Bounds on the lowest ²A₂″ and ⁴E″ levels of H₆³⁺ (centred trigonal bipyramid, R = 2 bohr)

Three electrons move in the continuum around fixed nuclei: H(2) and H(3) are the poles of a trigonal bipyramid and H(4), H(5) and H(6) its equator, all at a distance R from H(1) at its centre, where R = 2. In atomic units Ĥ = h₁ + h₂ + h₃ + 1/r₁₂ + 1/r₁₃ + 1/r₂₃, with h = −∇²/2 − 1/r_H(1) − 1/r_H(2) − 1/r_H(3) − 1/r_H(4) − 1/r_H(5) − 1/r_H(6). Energies omit the nuclear repulsion, 5·1/2 + 6·1/2.8284 + 3·1/3.4641 + 1/4 ≈ 5.737. The point group is D3h, with H(1) at (0, 0, 0), H(2) at (0, 0, 2.00) and H(4) at (2.00, 0, 0) and the others placed by symmetry. In each of the sectors ²A₂″ (transforming like z) and ⁴E″ (transforming like xz), the levels are E₀ ≤ E₁ ≤ …, with each multiplet counted once. Enclose E₀.

Bounds are rounded outwards (lower ones and ρ down, upper ones up). Percentage gaps come from the printed numbers.

The simplest bound unites the centres. With the hydrogen-like g_A = −∇²/2 − 6/r_A, h = (1/6)g_H(1) + (1/6)g_H(2) + (1/6)g_H(3) + (1/6)g_H(4) + (1/6)g_H(5) + (1/6)g_H(6), so dropping the repulsion and filling each g's shells gives at least −40.5 for doublets (1s² 2s) and −27 for quartets (1s 2s 2p). The states of h below −0.86 are counted by the eigenvalues above 1 of its Birman–Schwinger kernel. Expanding that in 1224 Sturmians, with a bound on the rest, shows that eigenvalue number 27 is at most 0.962, so there are only 26: 6×a₁′ + 3×a₂″ + 5×e′ + 3×e″ + a₂′. Gaussian orbitals |i⟩ approximate those, and a₂″ + e′ + e″ more allow for correlation. Bounds on their residuals prove h ≥ Σ eᵢ|i⟩⟨i| − 0.86(1 − P), where P projects on all 31. These are the main ones used below, with their radius about the centre of charge, their mean inverse distance from each kind of centre (which shows where they sit) and their e:

orbital | √⟨r²⟩ | ⟨1/r_H(1)⟩ | ⟨1/r_H(2)⟩ | ⟨1/r_H(4)⟩ | e
1a₁′ | 1.39 | 1.12 | 0.51 | 0.50 | −2.9667
1a₂″ | 2.07 | 0.57 | 0.72 | 0.39 | −2.2949
1e′ | 2.09 | 0.57 | 0.39 | 0.59 | −2.2320
2a₁′ | 2.37 | 0.53 | 0.73 | 0.40 | −1.9197
2e′ | 2.6 | 0.46 | 0.35 | 0.45 | −1.5555
1e″ | 2.8 | 0.42 | 0.40 | 0.37 | −1.4832
2a₂″ | 3.5 | 0.42 | 0.40 | 0.30 | −1.2510
3e′ | 3.7 | 0.38 | 0.29 | 0.33 | −1.2173
3a₂″ | 3.2 | 0.36 | 0.45 | 0.34 | −1.1969

Without repulsion a configuration has its bare energy, the sum of its e. Bazley's projection restores part of the repulsion: by Cauchy–Schwarz, 1/r₁₂ is at least the operator that is (Q r₁₂ Q)⁻¹ on a set Q of orbital pairs and 0 elsewhere. One use of it is to split Ĥ into pairs, as half the sum of hᵢ + hⱼ + 2/rᵢⱼ. Each term is then above −4.470 (³A₂″) as a triplet and −4.796 (¹A₁′) as a singlet. That gives (3/4)(−4.470 − 4.796) ≥ −6.950 for doublets, which have on average 3/2 pairs of each kind, and (3/2)(−4.470) ≥ −6.705 for quartets, whose three pairs are all triplets. With the three projected repulsions kept together, a state with an electron outside P is only known to lie above the other two electrons' bound plus that electron's −0.86. That is a ceiling on the bounds, at −5.319 − 0.86 = −6.179 for doublets and −4.852 − 0.86 = −5.712 for quartets. With all pairs in Q, the sectors with the lowest bounds are:

sector | lowest configuration | bare | configurations | E₀ ≥
²A₂″ | (1a₁′)² 1a₂″ | −2.9667 − 2.9667 − 2.2949 = −8.2283 | 876 | −6.765
²E′ | (1a₁′)² 1e′ | −2.9667 − 2.9667 − 2.2320 = −8.1654 | 1674 | −6.712
²A₁′ | (1a₁′)² 2a₁′ | −2.9667 − 2.9667 − 1.9197 = −7.8531 | 894 | −6.465
²E″ | 1a₁′ 1a₂″ 1e′ | −2.9667 − 2.2949 − 2.2320 = −7.4936 | 1636 | −6.257
²A₂′ | 1a₁′ (1e′)² | −2.9667 − 2.2320 − 2.2320 = −7.4307 | 774 | ceiling
⁴E″ | 1a₁′ 1a₂″ 1e′ | −2.9667 − 2.2949 − 2.2320 = −7.4936 | 756 | −6.314
⁴A₂′ | 1a₁′ (1e′)² | −2.9667 − 2.2320 − 2.2320 = −7.4307 | 380 | −6.280
⁴A₂″ | 1a₁′ 1a₂″ 2a₁′ | −2.9667 − 2.2949 − 1.9197 = −7.1813 | 380 | −6.070
⁴E′ | 1a₁′ 1e′ 2a₁′ | −2.9667 − 2.2320 − 1.9197 = −7.1184 | 739 | −5.981
⁴A₁″ | 1a₂″ (1e′)² | −2.2949 − 2.2320 − 2.2320 = −6.7589 | 380 | ceiling

The next bare energies in ²A₂″ are (1a₁′)² 2a₂″ at −7.1844, 1a₁′ 1a₂″ 2a₁′ at −7.1813 and (1a₁′)² 3a₂″ at −7.1303. The next bare energies in ⁴E″ are 1a₁′ 1a₂″ 2e′ at −6.8171, 1a₁′ 1e′ 1e″ at −6.6819 and 1a₁′ 1a₂″ 3e′ at −6.4789. With Q limited to pairs of the lowest orbitals (42 s in all), the ceiling and the first two levels' bounds are:

orbitals | ²A₂″ ceiling | E₀ ≥ | E₁ ≥ | ⁴E″ ceiling | E₀ ≥ | E₁ ≥
2 | −6.230 | −6.842 | −6.799 | −6.059 | −7.112 | −6.683
4 | −6.219 | −6.831 | −6.799 | −5.747 | −6.435 | −6.370
5 | −6.215 | −6.814 | −6.721 | −5.731 | −6.427 | −6.362
8 | −6.192 | −6.802 | −6.583 | −5.726 | −6.351 | −6.283
13 | −6.187 | −6.781 | −6.524 | −5.716 | −6.325 | −5.988
18 | −6.184 | −6.778 | ceiling | −5.716 | −6.324 | −5.807
26 | −6.183 | −6.774 | ceiling | −5.715 | −6.320 | −5.724
27 | −6.182 | −6.770 | ceiling | −5.713 | −6.318 | −5.722
31 | −6.179 | −6.765 | ceiling | −5.712 | −6.314 | −5.719

For a normalized ψ of K symmetrized correlated Gaussians, λ = ⟨Ĥ⟩ is an upper bound and r = (Ĥ − λ)ψ is the residual. If λ < ρ ≤ E₁, then (Ĥ − E₀)(Ĥ − ρ) ≥ 0, which gives Temple's E₀ ≥ λ − ‖r‖²/(ρ − λ). Even with half its kinetic energy, h is certified to stay above −3.7. So with T the electrons' kinetic energy and any s > 0, Ĥ + c ≥ (T + s)/2 for c = 11.1 + s/2. Dividing the product by Ĥ + c discounts the residual's short wavelengths, and gives the weighted bound E₀ ≥ λ − μ(ρ + c)/(ρ − λ) for a certified μ ≥ 2⟨r|(T + s)⁻¹|r⟩. Both norms are rounded up far enough to cover the rounding of λ.

²A₂″ has ρ = −6.179, s = 2 and c = 12.1:

K | λ | ‖r‖² | μ | Temple's bound | weighted bound | seconds
1 | −6.504 | 1.39 | 0.287 | −10.79 | −11.733 | 0.5
2 | −6.571 | 1.34 | 0.217 | −9.99 | −9.849 | 1.0
4 | −6.657 | 1.17 | 0.111 | −9.11 | −8.032 | 2.6
8 | −6.698 | 0.831 | 0.0428 | −8.30 | −7.187 | 7.7
16 | −6.712 | 0.590 | 0.0197 | −7.82 | −6.931 | 22
32 | −6.7197 | 0.372 | 0.00763 | −7.408 | −6.8033 | 61
64 | −6.7221 | 0.201 | 0.00274 | −7.093 | −6.7520 | 230

In the last row ρ − λ = 0.5431, so the weighted bound subtracts 0.00274·5.921/0.5431 ≤ 0.0299.

⁴E″ has ρ = −5.719, s = 2 and c = 12.1:

K | λ | ‖r‖² | μ | Temple's bound | weighted bound | seconds
1 | −6.083 | 1.28 | 0.261 | −9.60 | −10.659 | 0.3
2 | −6.157 | 1.23 | 0.190 | −8.97 | −8.926 | 0.8
4 | −6.239 | 1.08 | 0.0886 | −8.32 | −7.327 | 1.7
8 | −6.270 | 0.743 | 0.0392 | −7.62 | −6.724 | 5.3
16 | −6.284 | 0.492 | 0.0167 | −7.155 | −6.473 | 17
32 | −6.2916 | 0.338 | 0.00597 | −6.882 | −6.3582 | 64
64 | −6.2936 | 0.184 | 0.00203 | −6.614 | −6.3162 | 260

In the last row ρ − λ = 0.5746, so the weighted bound subtracts 0.00203·6.381/0.5746 ≤ 0.0226.

Here are the lower bounds together. In brackets is each one's gap to the best upper bound, relative to the ionization energy (the ion's ground energy, from a separate trial function, less this level's upper bound: −5.291 + 6.722 = 1.431 for ²A₂″) and the mean electron repulsion (1.123 for ⁴E″).

method | ²A₂″ | ⁴E″
united centres | −40.5 (2360%) | −27 (1844%)
bare | −8.2283 (105%) | −7.4936 (107%)
pairs | −6.950 (16%) | −6.705 (37%)
Bazley, 31 orbitals | −6.765 (3.0%) | −6.314 (1.8%)
Temple | −7.093 (26%) | −6.614 (29%)
weighted | −6.7520 (2.1%) | −6.3162 (2.0%)
E₀ ∈ | [−6.7520, −6.7221] | [−6.314, −6.2936]

⁴E″ − ²A₂″ is in [0.4081, 0.4584], and the first row whose bound on ⁴E″ proves that order is "pairs". Adding at least 5.737 for the centres puts ²A₂″ above −1.015, at least 0.485 above separated ground-state H + H + H + H⁺ + H⁺ + H⁺ (−1/2 − 1/2 − 1/2 = −1.5). Adding at least 5.737 for the centres puts ⁴E″ above −0.577, at least 0.923 above separated ground-state H + H + H + H⁺ + H⁺ + H⁺. The lowest doublet is ²A₂″, as the same methods give ²E′ ≥ −6.712, ²A₁′ ≥ −6.465, ²E″ ≥ −6.257 and at least −6.179 in every other sector. The lowest quartet is ⁴E″, as the same methods give ⁴A₂′ ≥ −6.280, ⁴A₂″ ≥ −6.070, ⁴E′ ≥ −5.981 and at least −5.712 in every other sector. The last trial functions have these means, which are not bounds (Σ runs over the electrons or their pairs, and equivalent centres are averaged):

state | kinetic energy | r₁₂ | Σ1/rᵢⱼ | Σ1/r_H(1) | Σ1/r_H(2) | Σ1/r_H(4)
²A₂″ | 1.810 | 2.71 | 1.336 | 2.342 | 1.712 | 1.368
⁴E″ | 2.120 | 3.00 | 1.123 | 2.010 | 1.591 | 1.448